A Robin wall in a quartic potential

(a) A particle on x > 0, with ψ′(0) = −(1/2)ψ(0), has H = −d²/dx² + V with V = x⁴ + x²/4 + 2x (ħ²/2m = 1). Enclose its lowest energy E₀.
(b) As in (a), with V = x⁴ + x²/4 + 4x.
(c) As in (a), with V = x⁴ + x²/4 + 9x.

Bounds are rounded outwards (lower ones down, upper ones up). Gaps and percentages come from the rounded numbers as printed.

(a) The energy is ∫(ψ′² + Vψ²) − (1/2)ψ(0)². Completing the square with any W gives ∫((ψ′ + Wψ)² + Uψ²), with U = V + W′ − W², plus a boundary term. The boundary term is (W(0) − 1/2)ψ(0)², so W(0) = 1/2 gives E₀ ≥ inf U.

For W = 1/2, U = x⁴ + x²/4 + 2x − 1/4, and
  U + 1/4 = x⁴ + x²/4 + 2x ≥ 0
so E₀ ≥ −1/4 = −0.25.

With W = 1/2 + ax, inf U is largest near a = 1.31. For W = 1/2 + 13x/10, U = x⁴ + x²/4 + 2x + 13/10 − (169x²/100 + 13x/10 + 1/4), and
  U − 21/20 = x⁴ − 36x²/25 + 7x/10 = x²(x − 2/3)² + (4/3)x(x − 53/75)² + 1153x/33750 ≥ 0
so E₀ ≥ 21/20 = 1.05.

Upper bound. In this form of the energy a trial state needs no condition at 0. Take ψ = (1 + 5x/2)φ with φ = e^(−5x/2), so that ψ′/φ = −25x/4. Averaging over the normalized φ², ⟨xⁿ⁺¹⟩/⟨xⁿ⟩ = (n + 1)/5, so ⟨x⟩ = 1/5, ⟨x²⟩ = 2/25, ⟨x³⟩ = 6/125, ⟨x⁴⟩ = 24/625, ⟨x⁵⟩ = 24/625 and ⟨x⁶⟩ = 144/3125. Then
  norm = ⟨25x²/4 + 5x + 1⟩ = 1/2 + 1 + 1 = 5/2
  kinetic = ⟨625x²/16⟩ = 25/8
  potential = ⟨25x⁶/4 + 5x⁵ + 41x⁴/16 + 55x³/4 + 41x²/4 + 2x⟩ = 36/125 + 24/125 + 123/1250 + 33/50 + 41/50 + 2/5 = 3073/1250
Also ψ(0)²/∫φ² = 5, so E₀ ≤ (25/8 + 3073/1250 − 5/2)/(5/2) = 15417/12500 < 1.234.

So 1.050 ≤ E₀ ≤ 1.234, a gap of 13% of the height above the sum of min V and the bare contact level (1.41). Numerically (uncertified) E₀ ≈ 1.1552. On the same scale the lower bounds −0.250 and 1.050 miss it by 100% and 7.5%, and the upper by 5.6%.

(b) The boundary term is (W(0) − 1/2)ψ(0)², so W(0) = 1/2 gives E₀ ≥ inf U.

For W = 1/2, U = x⁴ + x²/4 + 4x − 1/4, and
  U + 1/4 = x⁴ + x²/4 + 4x ≥ 0
so E₀ ≥ −1/4 = −0.25.

With W = 1/2 + ax, inf U is largest near a = 1.84. For W = 1/2 + 11x/6, U = x⁴ + x²/4 + 4x + 11/6 − (121x²/36 + 11x/6 + 1/4), and
  U − 19/12 = x⁴ − 28x²/9 + 13x/6 = x²(x − 1)² + 2x(x − 37/36)² + 35x/648 ≥ 0
so E₀ ≥ 19/12 > 1.583.

With W = 1/2 + ax + bx², inf U is largest near a = 1.98 and b = −0.448. For W = 1/2 + 59x/30 − 2x²/5, U = x⁴ + x²/4 + 4x + 59/30 − 4x/5 − (4x⁴/25 − 118x³/75 + 3121x²/900 + 59x/30 + 1/4), and
  U − 103/60 = 21x⁴/25 + 118x³/75 − 724x²/225 + 37x/30 = x(x − 2/3)²(21x/25 + 202/75) + 49x/1350 ≥ 0
so E₀ ≥ 103/60 > 1.716.

Upper bound. Take ψ = (1 + 2x)φ with φ = e^(−5x/2), so that ψ′/φ = −5x − 1/2. Averaging over the normalized φ², ⟨xⁿ⁺¹⟩/⟨xⁿ⟩ = (n + 1)/5, so ⟨x⟩ = 1/5, ⟨x²⟩ = 2/25, ⟨x³⟩ = 6/125, ⟨x⁴⟩ = 24/625, ⟨x⁵⟩ = 24/625 and ⟨x⁶⟩ = 144/3125. Then
  norm = ⟨4x² + 4x + 1⟩ = 8/25 + 4/5 + 1 = 53/25
  kinetic = ⟨25x² + 5x + 1/4⟩ = 2 + 1 + 1/4 = 13/4
  potential = ⟨4x⁶ + 4x⁵ + 2x⁴ + 17x³ + 65x²/4 + 4x⟩ = 576/3125 + 96/625 + 48/625 + 102/125 + 13/10 + 4/5 = 20817/6250
Also ψ(0)²/∫φ² = 5, so E₀ ≤ (13/4 + 20817/6250 − 5/2)/(53/25) = 51009/26500 < 1.925.

So 1.716 ≤ E₀ ≤ 1.925, a gap of 10% of the height above the sum of min V and the bare contact level (2.10). Numerically (uncertified) E₀ ≈ 1.8476. On the same scale the lower bounds −0.250, 1.583 and 1.716 miss it by 100%, 13% and 6.3%, and the upper by 3.7%.

(c) The boundary term is (W(0) − 1/2)ψ(0)², so W(0) = 1/2 gives E₀ ≥ inf U.

For W = 1/2, U = x⁴ + x²/4 + 9x − 1/4, and
  U + 1/4 = x⁴ + x²/4 + 9x ≥ 0
so E₀ ≥ −1/4 = −0.25.

With W = 1/2 + ax, inf U is largest near a = 2.60. For W = 1/2 + 5x/2, U = x⁴ + x²/4 + 9x + 5/2 − (25x²/4 + 5x/2 + 1/4), and
  U − 9/4 = x⁴ − 6x² + 13x/2 = x(x − 3/2)²(x + 11/4) + x³/4 + 5x/16 ≥ 0
so E₀ ≥ 9/4 = 2.25.

With W = 1/2 + ax + bx², inf U is largest near a = 3.34 and b = −1.00. For W = 1/2 + 10x/3 − x², U = x⁴ + x²/4 + 9x + 10/3 − 2x − (x⁴ − 20x³/3 + 91x²/9 + 10x/3 + 1/4), and
  U − 37/12 = 20x³/3 − 355x²/36 + 11x/3 = (20/3)x(x − 71/96)² + 139x/6912 ≥ 0
so E₀ ≥ 37/12 > 3.08.

Upper bound. Take ψ = (1 + 5x/2)φ with φ = e^(−3x), so that ψ′/φ = −15x/2 − 1/2. Averaging over the normalized φ², ⟨xⁿ⁺¹⟩/⟨xⁿ⟩ = (n + 1)/6, so ⟨x⟩ = 1/6, ⟨x²⟩ = 1/18, ⟨x³⟩ = 1/36, ⟨x⁴⟩ = 1/54, ⟨x⁵⟩ = 5/324 and ⟨x⁶⟩ = 5/324. Then
  norm = ⟨25x²/4 + 5x + 1⟩ = 25/72 + 5/6 + 1 = 157/72
  kinetic = ⟨225x²/4 + 15x/2 + 1/4⟩ = 25/8 + 5/4 + 1/4 = 37/8
  potential = ⟨25x⁶/4 + 5x⁵ + 41x⁴/16 + 115x³/2 + 181x²/4 + 9x⟩ = 125/1296 + 25/324 + 41/864 + 115/72 + 181/72 + 3/2 = 5039/864
Also ψ(0)²/∫φ² = 6, so E₀ ≤ (37/8 + 5039/864 − 3)/(157/72) = 6443/1884 < 3.42.

So 3.08 ≤ E₀ ≤ 3.42, a gap of 9.4% of the height above the sum of min V and the bare contact level (3.61). Numerically (uncertified) E₀ ≈ 3.359. On the same scale the lower bounds −0.25, 2.25 and 3.08 miss it by 100%, 31% and 7.7%, and the upper by 1.7%.